Counting the levels of the Cornell potential for strangeonium

In the continuum in three dimensions, H = −2∇² + V(r), in GeV and GeV⁻¹, for two quarks of mass 0.5, with V(r) = −0.25/r + 0.15r. For E = 2.4, 2 and 1.5, limit the number N(ℓ) of levels below E with angular momentum ℓ, and the total Σ(2ℓ + 1)N(ℓ).

Limits and their constants are rounded outwards to the digits shown (lower ones down, upper ones up), before being turned into whole counts. The tables' limits and the percentages come from the printed numbers.

In t = ln r, N(ℓ) counts the levels of −d²/dt² − q below −λ², where λ = ℓ + ½ and q = r²(E − V)/2. At E = 2.4, q = 0.025r(5 + 48r − 3r²), which peaks at r ≈ 11 and vanishes at 16.1. As q ≤ 46.85 ≤ 7.5², only ℓ ≤ 6 can count (Hardy). Each nodal interval needs its own share of ∫q₊^p dt, where q₊ = max(q, 0) (Bargmann for p = 1, otherwise Glaser–Martin–Grosse–Thirring):
∫q₊ dt ≈ 53.206, times 1/2, gives N ≤ 26.61/λ
∫q₊² dt ≈ 1677.3, times 3/16, gives N ≤ 314.5/λ³
∫q₊⁴ dt ≈ 2538900, times 945/8192, gives N ≤ 292900/λ⁷
∫√q₊ dt ≈ 12.187, times 2/π, gives N ≤ 7.76, as V is monotonic (Calogero–Cohn)
Solvable wells in t, with y ∝ r^b, give both limits. Morse's c + A(2y − y²) has ⌈(√A − √(λ² − c))/|b| − ½⌉ levels. A negative count means none. Interval arithmetic proves:
(a) Aimed at ℓ = 0, y = (r/11)² allows q ≥ 45(2y − y²), so N ≥ ⌈2.854 − λ/2⌉.
(b) Aimed at ℓ = 0, y = (r/11)^(3/2) allows q ≤ 0.01 + 48(2y − y²), so N ≤ ⌈4.119 − 2√(λ² − 0.01)/3⌉.
The table has the three integral limits that depend on λ, which are to be rounded down, and the lettered ones, which are to be rounded up. Then come the range that all the limits prove, Calogero and Cohn's included, and the true N from a validated node count.
ℓ | p=1 | p=2 | p=4 | (a) | (b) | proved | N
0 | 53.3 | 2520 | 37500000 | 2.60 | 3.80 | 3–4 | 4
1 | 17.8 | 93.2 | 17200 | 2.10 | 3.13 | 3–4 | 3
2 | 10.7 | 20.2 | 480 | 1.60 | 2.46 | 2–3 | 2
3 | 7.61 | 7.34 | 45.6 | 1.10 | 1.79 | 2 | 2
4 | 5.92 | 3.46 | 7.84 | 0.60 | 1.12 | 1–2 | 1
5 | 4.84 | 1.90 | 1.93 | 0.10 | 0.46 | 1 | 1
6 | 4.10 | 1.15 | 0.60 | −0.40 | −0.21 | 0 | 0
The total, 57, is bracketed by 3 + 9 + 10 + 14 + 9 + 11 = 56 and 4 + 12 + 15 + 14 + 18 + 11 = 74. For ℓ ≤ 6, Bargmann alone allows 344, and all the integrals 150. Numerically, as λ rises from ½, N drops at λ ≈ 0.62, 2.45, 4.23 and 5.98. These have Σλ ≈ 13.28 and Σλ³ ≈ 304.5, which are 50% and 97% of their Lieb–Thirring limits, 26.61 and 314.5.

At E = 2, q = 0.125r + r² − 0.075r³, which peaks at r ≈ 9.0 and vanishes at 13.5. As q ≤ 27.46 ≤ 5.5², only ℓ ≤ 4 can count. The integrals are about 31.304, 577.53, 300080 and 9.4155, so N ≤ 15.66/λ, 108.3/λ³, 34620/λ⁷ and 5.995.
(a) Aimed at ℓ = 0, y = (r/9)² allows q ≥ 27(2y − y²), so N ≥ ⌈2.098 − λ/2⌉.
(b) Aimed at ℓ = 0, y = (r/9)^(3/2) allows q ≤ 0.01 + 28(2y − y²), so N ≤ ⌈3.028 − 2√(λ² − 0.01)/3⌉.
ℓ | p=1 | p=2 | p=4 | (a) | (b) | proved | N
0 | 31.4 | 867 | 4440000 | 1.84 | 2.71 | 2–3 | 3
1 | 10.5 | 32.1 | 2030 | 1.34 | 2.04 | 2–3 | 2
2 | 6.27 | 6.94 | 56.8 | 0.84 | 1.37 | 1–2 | 2
3 | 4.48 | 2.53 | 5.39 | 0.34 | 0.70 | 1 | 1
4 | 3.48 | 1.19 | 0.93 | −0.16 | 0.03 | 0 | 0
The total, 26, is bracketed by 2 + 6 + 5 + 7 = 20 and 3 + 9 + 10 + 7 = 29.

At E = 1.5, q = 0.025r(5 + 30r − 3r²), which peaks at r ≈ 6.7 and vanishes at 10.2. As q ≤ 11.95 ≤ 3.5², only ℓ ≤ 2 can count. The integrals are about 13.7603, 110.16, 10835 and 6.3395, so N ≤ 6.881/λ, 20.66/λ³, 1250/λ⁷ and 4.04.
(a) Aimed at ℓ = 0, y = (r/6.7)² allows q ≥ −0.06 + 12(2y − y²), so N ≥ ⌈1.232 − √(λ² + 0.06)/2⌉.
(b) Aimed at ℓ = 0, y = (r/6.7)^(3/2) allows q ≤ 0.01 + 12(2y − y²), so N ≤ ⌈1.810 − 2√(λ² − 0.01)/3⌉.
ℓ | p=1 | p=2 | p=4 | (a) | (b) | proved | N
0 | 13.8 | 166 | 160000 | 0.95 | 1.49 | 1–2 | 2
1 | 4.59 | 6.13 | 73.2 | 0.47 | 0.82 | 1 | 1
2 | 2.76 | 1.33 | 2.05 | −0.03 | 0.15 | 0–1 | 1
The total, 10, is bracketed by 1 + 3 = 4 and 2 + 3 + 5 = 10.